Choosing moments to bound the energy of a C₁₂H₁₂ dianion with one heptagon in the Hubbard model

The neutral parent is C₁₂H₁₂, with the SMILES [CH2]C1=CC(=CC=C)C=C([CH2])C=C1. Its 12 carbons, numbered in that order, have one π orbital each, and the 12 bonds are 1–2–…–7, 8–9–10, 11–12, 2–12, 4–8 and 9–11. The Hamiltonian is H = −t Σ hᵢⱼ + U Σ nᵢ↑nᵢ↓, where hᵢⱼ = Σσ (c†ᵢσ cⱼσ + h.c.) hops along a bond. Here t = 1 and U = 3, so energies are in units of t.

E₀ is the lowest energy of this finite lattice model with 14 π electrons. Which of 10 families of constraints raise a lower bound on it most cheaply?

Bounds are rounded outwards (lower ones down, upper ones up). Unless stated otherwise, gaps and percentages come from the printed numbers.

The Hückel levels are −2.237, −1.695, −1.618, −1.146, −0.468, 0 (twice), 0.618, 0.934, 1.490, 2 and 2.121, so 14 free electrons close a shell below a gap of 0.618, at a total of −14.33. With the interaction, the best determinant found, with Sᶻ = 1, gives E₀ ≤ −2.363, and a Lanczos vector of spin 0 over 627,264 determinants gives E₀ ≤ −3.658. Their difference, 1.295, serves as the correlation energy.

A ground state makes the matrix ⟨A†B⟩ positive semidefinite for A, B in any list of operators, and has ⟨A†(Σnᵢ − 14)⟩ = 0, so the least ⟨H⟩ under these conditions is a lower bound. The first list has 1, cᵢσ, nᵢ, nᵢ↑nᵢ↓, cᵢ↑cᵢ↓, the spins Sᵢ and their adjoints. Averaging over spin rotations and the symmetry (1↔10, 2↔9, 3↔8, 11↔12) leaves 278 unknown moments, and the bound is −8.325. No state has the optimal moments found. They make atom 2 empty, single and double with probabilities p₀ = 0.000, p₁ = 1.000 and p₂ = 0.000, for which Cauchy–Schwarz limits √(⟨h₁₂⟩² + ⟨h₂₃⟩² + ⟨h₂,₁₂⟩²) to √(8p₁)(√p₀ + √p₂) = 0.00, yet they have √(1.423² + 1.066² + 0.833²) = 1.96.

At atom 2 the equations of motion are
  [c₂↑, H] = −c₁↑ − c₃↑ − c₁₂↑ + 3n₂↓c₂↑,
  [n₂↓c₂↑, H] = 3n₂↓c₂↑ − (n₂↓c₁↑ − S⁻₂c₁↓ + c†₁↓c₂↑c₂↓) − (n₂↓c₃↑ − S⁻₂c₃↓ + c†₃↓c₂↑c₂↓) − (n₂↓c₁₂↑ − S⁻₂c₁₂↓ + c†₁₂↓c₂↑c₂↓).
They suggest some of these 10 candidates, each taken together with adjoints, spin-rotated images and i ↔ j:
- Hubbard operators: nᵢ↓cᵢ↑ on the 12 atoms
- bond hops: c†ᵢσ cⱼσ′ on the 12 bonds
- spin-dressed electrons: Sᶻᵢcⱼ↑ + S⁻ᵢcⱼ↓ on the 12 bonds
- charge-dressed electrons: nᵢcⱼ↑ on the 12 bonds
- spin twists: Sᵢ×Sⱼ on the 12 bonds
- spin-dressed Hubbard operators: Sᶻᵢ(nⱼ↓ − ½)cⱼ↑ + S⁻ᵢ(nⱼ↑ − ½)cⱼ↓ on the 12 bonds
- distant spin dressings: Sᶻᵢcₖ↑ + S⁻ᵢcₖ↓ on the 15 pairs i, k two bonds apart
- distant pairs: cᵢσ cₖσ′ on the 15 pairs i, k two bonds apart
- two-site density matrices: ρ ⪰ 0 on the 12 bonds
- three-site density matrices: ρ ⪰ 0 on the 15 connected triples

Each round tries every candidate left. The table gives the share of the remaining gap that it closes, and in brackets the moments that it adds. Of those that close at least 2% and a third of the round's largest share, the best per added moment is kept. A row ends when its family is kept. We stop after six rounds. Figures for sets whose bounds aren't printed use unrounded values.

candidate | round 1 | round 2 | round 3 | round 4 | round 5 | round 6
Hubbard operators | 78% (110) | 69% (87)
bond hops | 68% (347) | 50% (332) | 6% (332) | 1% (306) | 1% (254) | 1% (237)
spin-dressed electrons | 0% (283) | 38% (260) | 50% (386)
charge-dressed electrons | 33% (283) | 14% (260) | 14% (386) | 11% (602) | 11% (499) | 12% (765)
spin twists | 0% (35) | 11% (35) | 1% (35) | 0.3% (35) | 0% (26) | 0.2% (26)
spin-dressed Hubbard operators | 0% (317) | 18% (294) | 18% (386) | 26% (560) | 21% (499) | 33% (752)
distant spin dressings | 0% (385) | 6% (385) | 36% (504) | 34% (791) | 32% (757)
distant pairs | <0.1% (208) | 2% (208) | 0.3% (191) | 1% (191) | 0% (182) | 0% (167)
two-site density matrices | 40% (23)
three-site density matrices | 68% (635) | 48% (612) | 34% (586) | 26% (491)

round | added | moments | largest block | seconds for the kept set | E₀ ≥ | gap/correlation energy
1 | two-site density matrices | 301 | 16 | 0.3 | −6.477 | 218%
2 | Hubbard operators | 388 | 16 | 0.3 | −4.543 | 68%
3 | spin-dressed electrons | 774 | 31 | 0.9 | −4.097 | 34%
4 | three-site density matrices | 1265 | 31 | 3.1 | −3.982 | 25%
5 | distant spin dressings | 2022 | 48 | 8.0 | −3.878 | 17%
6 | spin-dressed Hubbard operators | 2774 | 63 | 17 | −3.805 | 11%

The spin-dressed electrons work together with the two-site density matrices: they raise the bound by under 0.001 in round 1, but by 1.069 in round 2. Once the Hubbard operators are in, the gain from bond hops falls from 1.421 to 0.052. Leaving one family out of the final set multiplies its gap by 1.00 (two-site density matrices), 3.3 (Hubbard operators), 2.3 (spin-dressed electrons), 1.27 (three-site density matrices), 1.74 (distant spin dressings) and 1.50 (spin-dressed Hubbard operators).

Here are some uncertified moments of the optima found, beside the symmetry-averaged trial state's. Some spin correlations are left out.

moment | round 1 | round 2 | round 6 | trial state
⟨n₁⟩ | 1.319 | 1.121 | 1.178 | 1.194
⟨n₂⟩ | 1.113 | 1.188 | 1.138 | 1.127
⟨n₃⟩ | 1.196 | 1.160 | 1.226 | 1.256
⟨n₄⟩ | 1.104 | 1.202 | 1.139 | 1.128
⟨n₅⟩ | 1.182 | 1.217 | 1.272 | 1.284
⟨n₆⟩ | 1.129 | 1.167 | 1.133 | 1.127
⟨n₇⟩ | 1.298 | 1.153 | 1.199 | 1.198
⟨n₁↑n₁↓⟩ | 0.334 | 0.152 | 0.220 | 0.241
⟨n₂↑n₂↓⟩ | 0.159 | 0.282 | 0.252 | 0.246
⟨n₃↑n₃↓⟩ | 0.211 | 0.201 | 0.284 | 0.317
⟨n₄↑n₄↓⟩ | 0.145 | 0.279 | 0.254 | 0.253
⟨n₅↑n₅↓⟩ | 0.214 | 0.273 | 0.333 | 0.346
⟨n₆↑n₆↓⟩ | 0.218 | 0.260 | 0.236 | 0.233
⟨n₇↑n₇↓⟩ | 0.334 | 0.199 | 0.250 | 0.251
⟨h₁₂⟩ | 1.095 | 1.170 | 1.198 | 1.247
⟨h₂₃⟩ | 1.073 | 0.940 | 0.950 | 0.948
⟨h₂,₁₂⟩ | 1.200 | 0.955 | 0.827 | 0.755
⟨h₃₄⟩ | 1.038 | 0.994 | 0.984 | 0.994
⟨h₄₅⟩ | 1.141 | 0.961 | 1.026 | 1.026
⟨h₅₆⟩ | 1.321 | 1.147 | 1.063 | 1.042
⟨h₆₇⟩ | 1.346 | 1.328 | 1.343 | 1.372
⟨S₁·S₂⟩ | – | – | −0.274 | −0.295
⟨S₂·S₃⟩ | – | – | −0.129 | −0.123
⟨S₂·S₁₂⟩ | – | – | −0.116 | −0.098
⟨S₃·S₄⟩ | – | – | −0.159 | −0.154
⟨S₄·S₅⟩ | – | – | −0.158 | −0.160
⟨S₅·S₆⟩ | – | – | −0.172 | −0.161

With the multipliers checked in interval arithmetic, the families kept give −3.805 ≤ E₀ ≤ −3.658. For other values of U, here is the bracket with the first list and Hubbard operators, and the share of it that one more family closes.

U | 1 | 2 | 4 | 8 | 16
E₀ ≤ | −10.371 | −6.837 | −0.759 | 9.216 | 26.512
E₀ ≥ | −10.556 | −7.428 | −2.138 | 7.043 | 23.866
bond hops | 1% | 5% | 9% | 6% | 3%
spin-dressed electrons | 50% | 54% | 56% | 58% | 59%
charge-dressed electrons | 24% | 22% | 23% | 29% | 40%
spin twists | 0% | 0% | 0% | 0% | 0%
spin-dressed Hubbard operators | 14% | 16% | 18% | 25% | 37%
distant spin dressings | 48% | 44% | 36% | 29% | 26%
distant pairs | 0% | 0% | 0% | 0% | 0%
two-site density matrices | 6% | 10% | 18% | 36% | 58%
three-site density matrices | 30% | 37% | 47% | 59% | 72%